Raising a lower bound a few Pauli strings at a time: 6 electrons in 6 orbitals of germene with its C–Ge bond stretched to 2.80 Å

Germene (CH₄Ge, SMILES C=[GeH2]), with its C–Ge bond stretched from 1.80 to 2.80 Å. Bond lengths in Å: Ge–H5 1.50. We keep 6 electrons in 6 localized RHF/def2-SVP orbitals, and freeze the other 36. Filled in the mean field: 1 = σ(Ge–H5), 2 = sp(C), 3 = sp(Ge). Empty: 4 = p(Ge), 5 = p(C), 6 = σ*(Ge–H5).

We keep only the states in which each of the orbital pairs (1, 6), (2, 5) and (3, 4) holds one up and one down electron. Each electron is then a qubit, which is 0 in the first orbital of its pair and 1 in the second. Qubits 1, 2 and 3 are the pairs' up electrons, and 4, 5 and 6 their down electrons. Leaving out states can only raise the energy, so a lower bound for these qubits is not one for the whole active space. In Pauli strings, with rounded coefficients in millihartree and without its constant or any very small terms, H is defined as the average of this sum and its image under the exchange of qubits 1 ↔ 4, 2 ↔ 5 and 3 ↔ 6:
8 X1 − 590 Z1 − 7 X2 − 187 Z2 + 10 X3 − 227 Z3 + 5 X1X2 − 3 Z1X2 − 8 X1X3 + 5 X1Z3 − 2 Z1Z3 + 113 X1X4 − 23 X1Z4 + 15 Z1Z4 + 4 X1X5 + 2 X1Z5 − 2 Z1X5 − 8 X1X6 + 6 X1Z6 + 5 Z1X6 − 11 Z1Z6 − 29 X2X3 + 10 X2Z3 + 21 Y2Y3 − 11 Z2X3 + 16 Z2Z3 + 52 X2X5 − 10 X2Z5 + 42 Z2Z5 + 8 X2X6 + 12 X2Z6 − 14 Z2X6 − 13 Z2Z6 + 48 X3X6 + 9 X3Z6 + 28 Z3Z6

E₀ is the lowest eigenvalue of this H. Its energy is linear in the moments, the expectation values of Pauli strings. As H is real, we can take the state to be real, so that strings with an odd number of Y's have moment zero. We also average the state over the exchange, so that a string and its image have the same moment. Minimizing ⟨H⟩ over all values of the moments that meet a chosen set of necessary conditions is a semidefinite program, and gives a lower bound (the moment or sum-of-squares hierarchy, or bootstrap).

The conditions that we impose are:
- Box bounds: every moment is within ±1.
- The square O†O has ⟨O†O⟩ ≥ 0 for every real combination O of the operators in a chosen basis, so that their moment matrix ⟨A†B⟩ is positive semidefinite. The basis can hold 1 and any string on one or two qubits, times i if it has an odd number of Y's. Products follow from X² = Y² = Z² = 1, XY = iZ, YZ = iX and ZX = iY. A moment enters the program when it first appears in H or in a condition, so a larger basis can bring new unknowns. So we test a candidate on the known part of its matrix, leaving out the operators whose products with it are new moments.

This H is small enough to diagonalize, so we do that first. To make a trial state, we take the main kets of the exact lowest state, and optimize and round their amplitudes. This trial state, which we don't normalize, gives an upper bound. Its kets give the qubits in order, with Z = 1 on 0 and Z = −1 on 1.
ψ = 200|000000⟩ − 28|010010⟩ − 21|001001⟩ + 19|011000⟩ − 19|100100⟩ + 19|000011⟩ − 11|001010⟩ − 11|010001⟩ + 4|011011⟩ + 3|110110⟩ − 2|111100⟩ + 2|101101⟩ − 2|100111⟩ + |100000⟩ + |000100⟩ + |011010⟩ + |101110⟩ − |011001⟩ + |110101⟩ + |010011⟩ − |001011⟩
Its energy is U ≈ −957.015, and its correlation energy, counted from its first ket, is 28. By the gap we mean U minus the lower bound, and by a gain or loss a rise or fall of the lower bound. We also use E₀ to judge our progress and decide when to stop.

We start with these operators in the basis:
Basis: 1, X1, iY1, Z1, X2, iY2, Z2, X3, iY3, Z3, X4, iY4, Z4, X5, iY5, Z5, X6, iY6, Z6
The bound is then −998.6.

At each step we look for single operators or small groups that would rule out the current minimizer, and shortlist them, mainly by cheap estimates that use ψ. We try each candidate by solving again, and keep the one that raises the bound most per operator. Those that we show or work through are picked afterwards: the winner, and a sample that favours large gains and violations. Choices are made before rounding, and ties or very near ties are broken arbitrarily. Gains, losses and computed bounds follow from the rounded gaps, so a very small gain or loss shows as zero. Moments, matrix entries, weights and other diagnostics are each rounded from unrounded values, so they can disagree in the last digits, or show as zero when small. Numbers are computed in floating point unless they are called proved. Proved bounds are rounded outwards, and the windows between them come from the printed numbers, as do percentages. By the minimizer we mean the optimal moments, taken near their analytic centre if they aren't unique.

The dual solution is a certificate: it writes ⟨H⟩ as the bound plus nonnegative terms, such as weighted squares. A term's slack is its value in ψ, so the slacks add up to the gap and show where the bound, or ψ, falls short. In a tight certificate, an operator's square can therefore have a large weight only if the operator nearly annihilates ψ. A certificate's split into squares isn't unique, so squares that we quote in different places can come from different splits. If a square averages to −v at the minimizer, forcing it up to zero should raise the bound by about kv²/2, where k is its stiffness. A new operator often gains more than that, since it allows other squares too. One extra solve gives the stiffness of every square: 1/k = gᵀ(∇²Φ)⁻¹g, where g is the gradient of that average with respect to the independent moments, and Φ = −μ Σ log det is the interior-point solver's barrier, summed over the blocks and scalar inequalities, at the central path's point with μ = gap/200.

Step 1. The gap is 41.6. We try 29 candidates, and show 8.
Terms with most slack, taking at most one from each block: the square of Z2 + Z5 + 0.42 Z3 − 1.93 + … with weight 20 has 19.
The off-diagonal moments that lower the minimizer's energy most, relative to ψ, are ⟨X2X5⟩ = −0.72 (−0.29 in ψ; coefficient 52 in ⟨H⟩, counting every term with this moment), ⟨X3X6⟩ = −0.50 (−0.22 in ψ; coefficient 48 in ⟨H⟩), ⟨X2X3⟩ = 0.53 (0.21 in ψ; coefficient −29 in ⟨H⟩) and ⟨Y2Y3⟩ = −0.30 (−0.16 in ψ; coefficient 21 in ⟨H⟩).
add | lowest eigenvector of the enlarged matrix | eigenvalue −v | eigenvector's square in ψ | k | kv²/2 | gain
X2Z3 | 0.6 X2 + 0.5 iY2 − 0.5 X2Z3 + 0.4 iY3 + … | −0.26 | 0.17 | 420 | 14 | 12.7
iX2Y5 | 0.6 Z5 + 0.5 Z2 + 0.5 iX2Y5 − 0.2 Z4 + … | −0.49 | 0.19 | 150 | 18 | 19.7
X2Z5 | 0.5 X2Z5 − 0.5 iY2 + 0.5 iY5 − 0.5 X2 + … | −0.43 | 0.27 | 190 | 18 | 26.3
iY2X5 | 0.6 Z2 + 0.5 Z5 + 0.5 iY2X5 − 0.2 Z1 + … | −0.49 | 0.19 | 150 | 18 | 19.7
iY2Z5 | 0.5 X2 + 0.5 X5 − 0.5 iY2Z5 + 0.5 iY2 + … | −0.39 | 0.29 | 160 | 12 | 24.2
Z2X5 | 0.5 Z2X5 − 0.5 iY5 + 0.5 iY2 − 0.5 X5 + … | −0.43 | 0.27 | 190 | 18 | 26.3
X3Z5 | 0.6 iY3 + 0.5 X3Z5 + 0.4 iY5 + 0.3 X5 + … | −0.16 | 0.046 | 910 | 12 | 7.7
Z5Z6 | 0.5 Z5 + 0.5 Z6 − 0.5 Z5Z6 − 0.5 + … | −0.39 | 0.036 | 640 | 49 | 10.5
We keep X2Z5. To see why X2Z5 and X2 go together, note that X2Z5|000000⟩ = X2|000000⟩. So this ket of ψ is annihilated by X2Z5 − X2. Its square averages to 0.12 in ψ, against 1.0 for X2Z5 alone. The new certificate has X2Z5 in the square of X2 + 0.61 iY2 − 0.5 X2Z5 + 0.05 + …, with weight 81, and its cross terms with X2Z5 supply −4.1 of the coefficient −10 of ⟨X2Z5⟩ in ⟨H⟩.

Step 2. The gap is 15.27. We try 29 candidates, and show 9.
Off the diagonal, the energy is lowered most by ⟨X3X6⟩ = −0.46 (−0.22 in ψ; coefficient 48 in ⟨H⟩), ⟨X2X3⟩ = 0.42 (0.21 in ψ; coefficient −29 in ⟨H⟩), ⟨X2X5⟩ = −0.35 (−0.29 in ψ; coefficient 52 in ⟨H⟩) and ⟨X1X4⟩ = −0.213 (−0.189 in ψ; coefficient 113 in ⟨H⟩).
The minimizer has ⟨Z2Z3⟩ = 0.38 (0.93 in ψ), ⟨Z2⟩ = 0.79 and ⟨Z3⟩ = 0.84. For O = Z5 + Z6 − Z5Z6 − 1,
⟨O†O⟩ = 4 + 4⟨Z2Z3⟩ − 4⟨Z3⟩ − 4⟨Z2⟩ = 4.00 + 1.52 − 3.36 − 3.16 = −1.00, against 0.14 in ψ.
Adding Z5Z6 would bring in 7 new moments, and give the enlarged matrix the lowest eigenvalue −0.25, whose eigenvector's square has stiffness 280, which suggests a gain of 8.8. It gains 5.26.
Other candidates:
add | eigenvector | −v | in ψ | k | kv²/2 | gain
Z2X3 | 0.7 X3 + 0.5 iY3 − 0.4 Z2X3 + 0.2 iY2 + … | −0.13 | 0.070 | 690 | 5.8 | 7.09
iZ2Y5 | 0.6 iY5 − 0.4 X2 + 0.4 X2Z5 − 0.3 iZ2Y5 + … | −0.014 | 0.037 | 3500 | 0.34 | 0.90
X3Z6 | 0.7 X3 + 0.5 iY3 − 0.5 X3Z6 − 0.3 iY6 + … | −0.16 | 0.067 | 400 | 5.1 | 8.36
iY3X6 | 0.6 Z3 + 0.5 Z6 + 0.4 iY3X6 − 0.3 Z4 + … | −0.19 | 0.079 | 220 | 4.0 | 6.77
iY3Z6 | 0.7 iY3 + 0.5 X3 − 0.4 iY3Z6 + 0.4 X6 + … | −0.14 | 0.070 | 480 | 4.7 | 8.82
Z3X6 | 0.7 X6 + 0.5 iY6 − 0.5 Z3X6 − 0.3 iY3 + … | −0.16 | 0.067 | 400 | 5.1 | 8.36
iZ3Y6 | 0.7 iY6 + 0.5 X6 − 0.4 iZ3Y6 + 0.4 X3 + … | −0.14 | 0.069 | 480 | 4.7 | 8.81
Z3Z6 | 0.5 Z3 + 0.5 Z6 − 0.5 Z3Z6 − 0.5 + … | −0.27 | 0.043 | 320 | 12 | 7.01
We keep iY3Z6.

Step 3. The gap is 6.45. We try 30 candidates, and show 8.
Terms with most slack: the square of iY3 + 0.79 X3 + 0.36 X6 + 0.34 X2 + … with weight 65 has 2.4.
Off the diagonal, the energy is lowered most by ⟨X2X3⟩ = 0.34 (0.21 in ψ; coefficient −29 in ⟨H⟩), ⟨X1X4⟩ = −0.209 (−0.189 in ψ; coefficient 113 in ⟨H⟩) and ⟨X3X6⟩ = −0.27 (−0.22 in ψ; coefficient 48 in ⟨H⟩).
The minimizer has ⟨Z1Z4⟩ = 0.92 (1.00 in ψ), ⟨Z1⟩ = 0.978 and ⟨Y1Y4⟩ = 0.21. For O = Z1 + Z4 + 0.4 Y1Y4 − 2,
⟨O†O⟩ = 6.16 + 2⟨Z1Z4⟩ − 8⟨Z1⟩ − 1.6⟨Y1Y4⟩ = 6.160 + 1.840 − 7.824 − 0.336 = −0.160, against 0.002 in ψ.
Adding Y1Y4 would bring in 5 new moments, and give eigenvalue −0.027 and stiffness 6500, so we expect 2.4. It gains 1.16.
Other candidates:
add | eigenvector | −v | in ψ | k | kv²/2 | gain
Z2X3 | 0.7 X3 + 0.5 iY3 − 0.3 Z2X3 + 0.2 iY2 + … | −0.063 | 0.028 | 660 | 1.3 | 2.29
iZ2Y3 | 0.6 X3 + 0.6 iY3 − 0.4 iZ2Y3 + 0.3 iY3Z6 + … | −0.066 | 0.036 | 850 | 1.9 | 1.98
Z2Z3 | 0.5 Z2Z3 − 0.5 Z2 − 0.5 Z3 + 0.5 + … | −0.15 | 0.038 | 140 | 1.6 | 1.37
X5X6 | 0.5 Z6 + 0.3 Z5 + 0.2 X5X6 − 0.7 + … | −0.060 | 0.023 | 1500 | 2.7 | 2.10
iX5Y6 | 0.7 Z6 + 0.4 Z5 − 0.3 Z3 − 0.3 iX5Y6 + … | −0.10 | 0.035 | 500 | 2.5 | 2.14
Z5X6, iZ5Y6 | 0.5 X6 − 0.5 Z5X6 − 0.5 iZ5Y6 + 0.5 iY6 + … | −0.22 | 0.009 | 95 | 2.3 | 2.82
Z5Z6 | 0.5 Z5Z6 − 0.5 Z6 − 0.5 Z5 + 0.5 + … | −0.15 | 0.036 | 160 | 1.8 | 1.35
We keep Z2X3.

Step 4. The gap is 4.16. We try 29 candidates, and show 6.
Terms with most slack: the square of Z1 + 0.95 Z4 − 0.66 X4 − 1.44 + … with weight 7.6 has 1.4.
Off the diagonal, the energy is lowered most by ⟨X1X4⟩ = −0.208 (−0.189 in ψ; coefficient 113 in ⟨H⟩), ⟨X2X5⟩ = −0.33 (−0.29 in ψ; coefficient 52 in ⟨H⟩), ⟨X3X6⟩ = −0.254 (−0.224 in ψ; coefficient 48 in ⟨H⟩) and ⟨X2X3⟩ = 0.25 (0.21 in ψ; coefficient −29 in ⟨H⟩).
The minimizer has ⟨Z1Z4⟩ = 0.92 (1.00 in ψ), ⟨Z1⟩ = 0.978, ⟨X1X4⟩ = −0.21 and ⟨Y1Y4⟩ = 0.21. For O = Z1 + Z4 + 0.4 iX1Y4 − 1.9,
⟨O†O⟩ = 5.77 + 2⟨Z1Z4⟩ − 0.8⟨Y1Y4⟩ − 7.6⟨Z1⟩ + 0.8⟨X1X4⟩ = 5.770 + 1.840 − 0.168 − 7.433 − 0.168 = −0.159, against 0.005 in ψ.
Adding iX1Y4 would bring in 5 new moments, and give eigenvalue −0.041 and stiffness 1500, so we expect 1.3. It gains 1.59.
Other candidates:
add | eigenvector | −v | in ψ | k | kv²/2 | gain
X1Z4 | 0.8 X1 + 0.4 iY1 − 0.4 X1Z4 − 0.2 iY4 + … | −0.028 | 0.0008 | 5300 | 2.1 | 1.01
iZ2Y3 | 0.6 iZ2Y3 − 0.5 iY3Z6 + 0.5 Z2X3 − 0.2 X3 + … | −0.13 | 0.018 | 150 | 1.3 | 0.92
X2Z6 | 0.6 iY2 + 0.6 X2Z6 − 0.2 Z2X3 − 0.2 X2Z5 + … | −0.068 | 0.022 | 550 | 1.3 | 0.82
Z2X6, iZ2Y6 | 0.5 X6 + 0.5 Z2X6 + 0.5 iZ2Y6 + 0.5 iY6 + … | −0.12 | 0.002 | 290 | 2.1 | 1.30
X3Z6 | 0.7 X3Z6 − 0.5 Z2X3 + 0.4 iY3Z6 − 0.2 iY3 + … | −0.12 | 0.020 | 130 | 0.94 | 0.95
We keep iX1Y4.

Step 5. The gap is 2.569. We try 30 candidates, and show 10.
Terms with most slack: the square of iY3 + 0.81 X6 + 0.78 X3 + 0.63 Z3 + … with weight 9.0 has 1.2.
(a) The minimizer has ⟨Z2Z3Z6⟩ = 0.75 (0.94 in ψ), ⟨Z2Z6⟩ = 0.99 (0.91 in ψ), ⟨Z3⟩ = 0.94, ⟨Y3Y6⟩ = 0.20 and ⟨Z2X3X6⟩ = −0.19. For O = iY3 + 0.6 X3Z5 − 0.5 iY3Z6 + 0.2 X6,
⟨O†O⟩ = 1.65 − 1.2⟨Z2Z6⟩ − ⟨Z3⟩ + 0.6⟨Z2Z3Z6⟩ + 0.24⟨Z2X3X6⟩ − 0.2⟨Y3Y6⟩ = 1.650 − 1.188 − 0.940 + 0.450 − 0.046 − 0.040 = −0.114, against 0.086 in ψ.
Adding X3Z5 would bring in 5 new moments, and give eigenvalue −0.083 and stiffness 250, so we expect 0.86. It gains 0.996.
(b) The minimizer has ⟨Z2Z6⟩ = 0.989 (0.91 in ψ) and ⟨Z3⟩ = 0.940. For O = iZ2Y3 − 0.6 iY3Z6 + 0.5 Z2X3,
⟨O†O⟩ = 1.61 − 1.2⟨Z2Z6⟩ − ⟨Z3⟩ + 0.6⟨Z2Z3Z6⟩ = 1.610 − 1.187 − 0.940 + 0.450 = −0.067, against 0.13 in ψ.
Adding iZ2Y3 would bring in 6 new moments, and give eigenvalue −0.13 and stiffness 150, so we expect 1.3. It gains 0.825.
Gains from other candidates: X2X3 → 0.311; iX2Y5 → 0.803; iY2X5 → 0.807; X2Z6 and Z2X6 → 1.060; Z2X6 → 0.852; iZ3Y5 → 0.706; X3Z6 → 0.852; X5X6 → 0.376.
We keep X3Z5.

Step 6. The gap is 1.573. We try 30 candidates, and show 8.
Terms with most slack: the square of iY3 + 0.85 X3 + 0.72 X2 + 0.5 iY2 + … with weight 51 has 0.69.
Off the diagonal, the energy is lowered most by ⟨X2X3⟩ = 0.243 (0.209 in ψ; coefficient −29 in ⟨H⟩), ⟨X3X6⟩ = −0.237 (−0.224 in ψ; coefficient 48 in ⟨H⟩), ⟨X2X5⟩ = −0.299 (−0.289 in ψ; coefficient 52 in ⟨H⟩) and ⟨X2Z6⟩ = −0.04 (0.00 in ψ; coefficient 12 in ⟨H⟩).
add | eigenvector | −v | in ψ | k | kv²/2 | gain
iZ2Y3 | 0.6 Z2X3 + 0.5 iZ2Y3 − 0.4 iY3Z6 − 0.3 X3 + … | −0.056 | 0.017 | 240 | 0.38 | 0.159
Z2Z3 | 0.5 Z2Z3 + 0.5 X5 − 0.4 Z2 + 0.4 iY5 + … | −0.037 | 0.034 | 490 | 0.34 | 0.408
iX2Y5 | 0.5 X5 + 0.4 iY5 + 0.3 X2 − 0.1 iX2Y5 + … | −0.0040 | 0.014 | 3100 | 0.025 | 0.051
iY2Z5 | 0.5 X2Z5 + 0.5 iY2Z5 − 0.5 X2 − 0.4 iY2 + … | −0.060 | 0.0046 | 200 | 0.36 | 0.718
iZ2Y5 | 0.7 iY5 + 0.4 X5 + 0.3 X2Z5 − 0.3 iZ2Y5 + … | −0.017 | 0.014 | 2800 | 0.40 | 0.474
iY3Z5 | 0.6 X3Z5 + 0.5 iY3Z5 − 0.4 iY3Z6 + 0.3 iY3 + … | −0.036 | 0.016 | 390 | 0.25 | 0.222
iX3Y6, Z3Z6, Z5Z6 | 0.5 Z3Z6 − 0.5 Z3 + 0.4 Z5 − 0.4 Z5Z6 + … | −0.077 | 0.021 | 150 | 0.44 | 0.809
X3Z6 | 0.6 X3Z6 + 0.5 iY3Z6 − 0.4 iY3 − 0.3 Z2X3 + … | −0.061 | 0.026 | 170 | 0.32 | 0.446
We keep iY2Z5. Note that iY2Z5|000000⟩ = iY2|000000⟩. So this ket of ψ is annihilated by iY2Z5 − iY2. Its square averages to 0.12 in ψ, against 1.0 for iY2Z5 alone. The new certificate has iY2Z5 in the square of X2 + 0.85 iY2 − 0.67 X2Z5 − 0.51 iY2Z5 + …, with weight 20.

Step 7. The gap is 0.855. We try 29 candidates, and show 9.
Terms with most slack: the square of iY3 + 0.91 X3 + 0.38 X6 − 0.23 X2 + … with weight 78 has 0.52.
Off the diagonal, the energy is lowered most by ⟨X2X3⟩ = 0.232 (0.209 in ψ; coefficient −29 in ⟨H⟩), ⟨X2X5⟩ = −0.298 (−0.289 in ψ; coefficient 52 in ⟨H⟩), ⟨Y2Y3⟩ = −0.173 (−0.158 in ψ; coefficient 21 in ⟨H⟩) and ⟨X3X6⟩ = −0.230 (−0.224 in ψ; coefficient 48 in ⟨H⟩).
add | eigenvector | −v | in ψ | k | kv²/2 | gain
iY2Z3 | 0.6 Z2X3 + 0.4 iY3 + 0.4 iY2Z3 − 0.3 iY2 + … | −0.011 | 0.0078 | 2200 | 0.13 | 0.141
iZ2Y3, X3Z6 | 0.5 X3Z6 − 0.5 Z2X3 + 0.5 iY3Z6 − 0.4 iZ2Y3 + … | −0.082 | 0.0040 | 74 | 0.25 | 0.531
Z2X6, Z3X6, iZ3Y6 | 0.6 Z3X6 + 0.5 iZ3Y6 − 0.4 iY6 − 0.3 Z2X6 + … | −0.039 | 0.010 | 550 | 0.42 | 0.536
iZ2Y6 | 0.4 X3Z5 − 0.4 Z2X3 + 0.3 X6 + 0.2 iZ2Y6 + … | −0.0030 | 0.0070 | 2100 | 0.009 | 0.040
iZ2Y6, Z3X6, iZ3Y6 | 0.5 iZ3Y6 − 0.5 X6 + 0.5 Z3X6 − 0.3 iY6 + … | −0.037 | 0.0090 | 610 | 0.42 | 0.572
X3Z6 | 0.6 X3Z6 + 0.5 iY3Z6 − 0.4 iY3 − 0.2 Z2X3 + … | −0.044 | 0.014 | 350 | 0.34 | 0.527
Z3X6 | 0.6 X6 − 0.5 iY3 − 0.4 Z3X6 + 0.3 iY6 + … | −0.013 | 0.0076 | 1500 | 0.13 | 0.442
iZ3Y6 | 0.5 iY6 + 0.5 iY3 + 0.4 X6 − 0.3 iZ3Y6 + … | −0.0076 | 0.0010 | 19000 | 0.55 | 0.430
X5Z6 | 0.6 iY3 − 0.5 X5 + 0.4 X5Z6 − 0.3 iY3Z6 + … | −0.0047 | 0.0083 | 2000 | 0.022 | 0.028
We keep X3Z6. Note that X3Z6|000000⟩ = X3|000000⟩. So this ket of ψ is annihilated by X3Z6 − X3. Its square averages to 0.089 in ψ, against 1.0 for X3Z6 alone. The new certificate has X3Z6 in the square of X3 + 0.77 iY3 − 0.52 X3Z6 − 0.35 iY3Z6 + …, with weight 27.

Step 8. The gap is 0.328. We try 34 candidates, and show 6.
add | eigenvector | −v | in ψ | k | kv²/2 | gain
X2X3, iX2Y3, Z5Z6 | 0.4 X2 − 0.4 X3 + 0.4 iX2Y3 − 0.3 Z3 + … | −0.0069 | 0.0015 | 1800 | 0.043 | 0.104
iZ2Y5, iX3Y5, iY3X5 | 0.4 Z5 − 0.4 Z3 + 0.4 iX3Y5 − 0.4 iY3X5 + … | −0.0041 | 0.00050 | 3300 | 0.028 | 0.100
X2Z6 | 0.5 X3Z5 − 0.5 X2Z5 + 0.4 X2Z6 − 0.4 X3Z6 + … | −0.0034 | 0.0038 | 1000 | 0.006 | 0.010
iZ2Y6 | 0.5 X3Z5 − 0.4 X2Z5 + 0.3 iZ2Y6 + 0.3 X6 + … | −0.0044 | 0.0035 | 2100 | 0.020 | 0.028
iY3Z5 | 0.6 X3Z5 + 0.5 iY3Z5 + 0.4 iY3Z6 + 0.3 X3Z6 + … | −0.0034 | 0.0012 | 300 | 0.002 | 0.024
Z3X6 | 0.5 iY3 + 0.4 X3 + 0.4 iY2 + 0.1 Z3X6 + … | −0.00014 | 0.00032 | 180000 | 0.002 | 0.006
We keep X2X3, iX2Y3 and Z5Z6. Note that X2X3|000000⟩ = −iX2Y3|000000⟩. So this ket of ψ is annihilated by X2X3 + iX2Y3. Its square averages to 0.089 in ψ, against 1.0 for X2X3 alone. The new certificate has X2X3 in the square of X2 − 0.99 X3 − 0.76 iY3 + 0.32 iX2Y3 + 0.3 X2X3 + …, with weight 15, and its cross terms with X2X3 supply 6.9 of the coefficient 10 of ⟨X2Z3⟩ in ⟨H⟩.

Step 9. The gap is 0.224. We try 29 candidates, and show 6.
Terms with most slack: the square of X4 + 0.87 iY4 + 0.81 X1 + 0.81 + … with weight 75 has 0.09.
Off the diagonal, the energy is lowered most by ⟨X2Z5⟩ = 0.022 (0.001 in ψ; coefficient −10 in ⟨H⟩), ⟨X2X5⟩ = −0.293 (−0.289 in ψ; coefficient 52 in ⟨H⟩) and ⟨X2⟩ = 0.015 (0.001 in ψ; coefficient −7 in ⟨H⟩).
add | eigenvector | −v | in ψ | k | kv²/2 | gain
X2Z3 | 0.5 iY2Z5 + 0.5 X2Z5 − 0.4 X2Z3 + 0.3 X2 + … | −0.011 | 0.0017 | 240 | 0.015 | 0.033
iZ2Y3 | 0.7 Z2X3 + 0.5 iZ2Y3 − 0.3 X3Z5 − 0.3 iY3Z6 + … | −0.010 | 0.0035 | 370 | 0.019 | 0.037
iZ2Y3, iY3Z5 | 0.5 Z2X3 − 0.5 X3Z5 + 0.5 iZ2Y3 − 0.4 iY3Z5 + … | −0.027 | 0.0009 | 50 | 0.018 | 0.054
iX2Y5 | 0.3 Z2 − 0.3 X3 + 0.2 iX2Y5 − 0.6 + … | −0.0018 | 0.00041 | 13000 | 0.021 | 0.035
iX3Y5, Y3Y5 | 0.4 Z5 + 0.4 iX3Y5 − 0.4 Y3Y5 + 0.3 iY5 + … | −0.0032 | 0.00056 | 3900 | 0.020 | 0.042
iY3Z5 | 0.7 X3Z5 + 0.5 iY3Z5 − 0.3 Z2X3 + 0.2 X3 + … | −0.0084 | 0.0028 | 510 | 0.018 | 0.048
We keep iY3Z5. Note that iY3Z5|000000⟩ = −X3Z5|000000⟩. So this ket of ψ is annihilated by iY3Z5 + X3Z5. Its square averages to 0.089 in ψ, against 1.0 for iY3Z5 alone. The new certificate has iY3Z5 in the square of X2 + 0.77 iY2 + 0.73 X3Z5 + 0.58 iY3Z5 − 0.47 Z3 + …, with weight 12, and its cross terms with iY3Z5 supply −6.7 of the coefficient −14 of ⟨Z2X6⟩ in ⟨H⟩.

With 11 operators added, the bound is −957.191 and the gap is 0.176. We stop here, because little is left to gain in this way.

Putting every allowed operator into the basis would leave a gap of 0.118.

The sum-of-squares certificate for the conditions that we chose, rounded to rational numbers and verified in exact arithmetic, proves E₀ ≥ −957.192. These are some of its main squares:
weight | operator | slack
119 | X4 + 0.94 iY4 + 0.43 X1 + 0.25 iY1 + … | 0.059
88 | Z1 − 0.6 iY1 − 0.58 X1 − 1 + … | 0.036
85 | X3 + 0.76 iY3 − 0.19 X3Z6 + 0.18 X6 + … | 0.025
35 | X2 + 0.82 iY2 − 0.5 X2Z5 − 0.26 iY2Z5 + … | 0.008
26 | iY1 + 0.98 X1 − 0.19 iY4 − 0.14 + … | 0.007
25 | X2Z5 + 0.85 iY2Z5 + 0.71 iY5 + 0.4 X5 + … | 0.021

With the trial state, we have proved −957.192 ≤ E₀ ≤ −957.015, a window of 0.177, or 0.63% of ψ's correlation energy. Our earlier diagonalization gave E₀ ≈ −957.133, so the lower bound is off by 0.059 and the upper by 0.118.